Frustrated array of π junctions at offset charge 1/2 on the stacked kagome lattice: moment bootstrap

On the infinite stacked kagome lattice (kagome layers directly above one another), each site has a phase θ and an integer charge n = −i∂/∂θ. A site has 4 in-plane bonds and 2 interlayer bonds. With ν = n − 1/2 and θ_ij = θ_i − θ_j,
H = ½ Σ ν_i² + (1/3) Σ_in-plane cos θ_ij + (1/12) Σ_interlayer cos θ_ij.
Bound the ground-state energy per site, e.

Bounds and proved ranges are rounded outwards (lower ends down, upper ends up). Gaps come from the rounded bounds.

A first lower bound is an uncertainty relation. Let C + iS = −(1/3) Σ_in-plane exp i(θ − θ_j) − (1/12) Σ_interlayer exp i(θ − θ_j) around a site, so that C² + S² ≤ 9/4. For A = ν − i(1/2)S, A†A ≥ 0 reads ν² ≥ ½C − ¼S². A site's energy is at least ½ν² − ½C ≥ (1/8)C² − ¼C − 9/32, so e ≥ −13/32. Using instead ν² ≥ 1/4 and C ≤ 3/2 gives −5/8.

Trial states give the upper bounds −0.025 from a mean-field product with ⟨n⟩ = 0.50 and |⟨exp iθ⟩| = 0.68; −0.032 from a product of clusters of 3 sites.

The bootstrap works with the moments of a large periodic lattice's ground state, which stays a ground state when averaged over the space group, complex conjugation, the global phase and (θ, ν) → (−θ, −ν). Let 1 be a neighbour of site 0 across an in-plane bond and 2 be a neighbour across an interlayer bond, with a prime for another such neighbour, and average over the choices. Products are Weyl-ordered. Then
e = ½⟨ν²⟩ + (2/3)⟨cos(θ₀ − θ₁)⟩ + (1/12)⟨cos(θ₀ − θ₂)⟩.
Minimizing this under constraints that the ground state obeys gives a lower bound. For any operators O, the matrix ⟨O†O′⟩ is positive (positivity), and ⟨[H, O]⟩ = 0 (stationarity). As no O can lower the energy, the matrix G(O, O′) = ½⟨O†[H, O′] + O′†[H, O]⟩ is positive too (stability). For example,
⟨[H, ν₀ exp i(θ₀ − θ₁)]⟩ = 1/6 + ½⟨cos(θ₁ − θ₁′)⟩ + (1/12)⟨cos(θ₁ − θ₂)⟩ − ⟨ν₀ν₁ cos(θ₀ − θ₁)⟩ + ⟨ν₀² cos(θ₀ − θ₁)⟩ − (1/6)⟨cos(2θ₀ − 2θ₁)⟩ − ½⟨cos(2θ₀ − θ₁ − θ₁′)⟩ − (1/12)⟨cos(2θ₀ − θ₁ − θ₂)⟩ = 0
⟨[H, ν₀ exp i(θ₀ − θ₂)]⟩ = 1/24 + (2/3)⟨cos(θ₁ − θ₂)⟩ + (1/24)⟨cos(θ₂ − θ₂′)⟩ − ⟨ν₀ν₂ cos(θ₀ − θ₂)⟩ + ⟨ν₀² cos(θ₀ − θ₂)⟩ − (1/24)⟨cos(2θ₀ − 2θ₂)⟩ − (2/3)⟨cos(2θ₀ − θ₁ − θ₂)⟩ − (1/24)⟨cos(2θ₀ − θ₂ − θ₂′)⟩ = 0
G(ν, ν) = −(2/3)⟨cos(θ₀ − θ₁)⟩ − (1/12)⟨cos(θ₀ − θ₂)⟩
G(exp(iθ), exp(iθ)) = 1/2
G(ν exp(iθ), ν exp(iθ)) = 1/8 + (3/2)⟨ν²⟩ − (2/3)⟨cos(θ₀ − θ₁)⟩ − (1/12)⟨cos(θ₀ − θ₂)⟩
G(exp(iθ), ν exp(iθ)) = 1/4 + ⟨ν²⟩

The first rung is positivity for the operators 1, ν₀, and ν_j and exp ±iθ_0j for the 6 neighbours j of site 0. Later rungs add stationarity and stability, which grow with the moments in use, and these groups of operators (not counting any that the first rung has):
phases (25 operators): exp iθ within two steps
two-step (66 operators): exp iθ_ik for two-step paths ijk that contain site 0
doubles (12 operators): exp 2iθ_ij on bonds at site 0
kicks (38 operators): exp iθ_i times 1, ν_i, ν_j or exp iθ_ij on the same bonds
currents (24 operators): ν_i exp ±iθ_ij there
integers: ⟨O†N(N − 1)O′⟩ is positive for phase factors O, as N = n₀ or n₀ + n_j is a whole number
Each dual certificate is checked in interval arithmetic. Its residual is controlled by a priori bounds from ⟨ν²⟩ ≤ 1.8, which holds because e is at most the energy of n = 0.

Each row keeps the earlier constraints. Where there was a choice, the first column shows the gap that each candidate would leave, and the best was taken. Gaps to −0.032 are relative to the best trial state's gain over the state n = 0, which is 1/8 + 0.032 = 0.157.
gap if added | added | moments | largest matrix | e ≥ | gap | seconds (other candidates excluded)
– | first rung | 20 | 20 | −0.186 | 98% | 0.02
phases 98%, two-step 75%, doubles 94%, kicks 61%, currents 62%, integers 90%, stationarity 98%, stability 98% | kicks | 66 | 38 | −0.128 | 61% | 0.05
phases 60%, two-step 60%, doubles 61%, currents 61%, integers 52%, stationarity 59%, stability 61% | integers | 152 | 38 | −0.113 | 52% | 0.09
phases 49%, two-step 49%, doubles 52%, currents 48%, stationarity 50%, stability 52% | currents | 157 | 44 | −0.107 | 48% | 0.1
phases 43%, two-step 37%, doubles 47%, stationarity 46%, stability 46% | two-step | 747 | 110 | −0.090 | 37% | 1
phases 37%, doubles 36%, stationarity 36%, stability 35% | stability | 1068 | 110 | −0.087 | 35% | 4
phases 35%, doubles 34%, stationarity 33% | stationarity | 1068 | 110 | −0.084 | 33% | 4
phases 33%, doubles 32% | doubles | 1162 | 122 | −0.083 | 32% | 6
– | phases | 1337 | 122 | −0.083 | 32% | 7
The last rung has 96 stationarity equations. Its gap is 48% without integers, 43% without currents, 40% without two-step, 35% without stability, 34% without stationarity, 33% without doubles and still 32% without kicks or without phases.

Some optimal moments of the first and last rungs follow. They are uncertified, and quantities at an optimum use their unrounded values. Extremizing a moment on the last rung, with the energy held below the best trial state's, proves a range for it. A dash marks a first-rung moment that isn't in e, or a range that wasn't calculated.
moment | first rung | last rung | proved range
⟨ν²⟩ | 0.15 | 0.30 | 0.26 to 0.45
⟨cos(θ₀ − θ₁)⟩ | −0.33 | −0.29 | −0.32 to −0.19
⟨cos(θ₀ − θ₂)⟩ | −0.50 | −0.46 | −0.59 to 0.23
⟨ν₀ν₁⟩ | – | −0.042 | –
⟨cos(2θ₀ − 2θ₁)⟩ | – | −0.060 | –
At the last optimum, G(exp(iθ), ν exp(iθ))² ≤ G(exp(iθ), exp(iθ)) G(ν exp(iθ), ν exp(iθ)) reads 0.551² ≤ 0.500 × 0.808. In all, −0.083 ≤ e ≤ −0.032. Fitted to the last rung's moments, the operator A ≈ ν₀ + 0.28i Σ_in-plane sin θ_0j + 0.22i Σ_interlayer sin θ_0j + 0.065i Σ_in-plane sin 2θ_0j + 0.12i Σ_interlayer sin 2θ_0j has ⟨A†A⟩ = 0.029 before rounding, against 0.30 for its first term alone, so its square is a nearly tight constraint.

With kicks, integers, currents, two-step and stability added, at other Josephson couplings:
factor | e ≥ | trial state's e | ⟨ν²⟩
1/4 | 0.079 | 0.095 | 0.249 to 0.297
1/2 | 0.028 | 0.058 | 0.24 to 0.36
2 | −0.342 | −0.266 | 0.26 to 0.64
4 | −0.926 | −0.829 | 0.38 to 0.89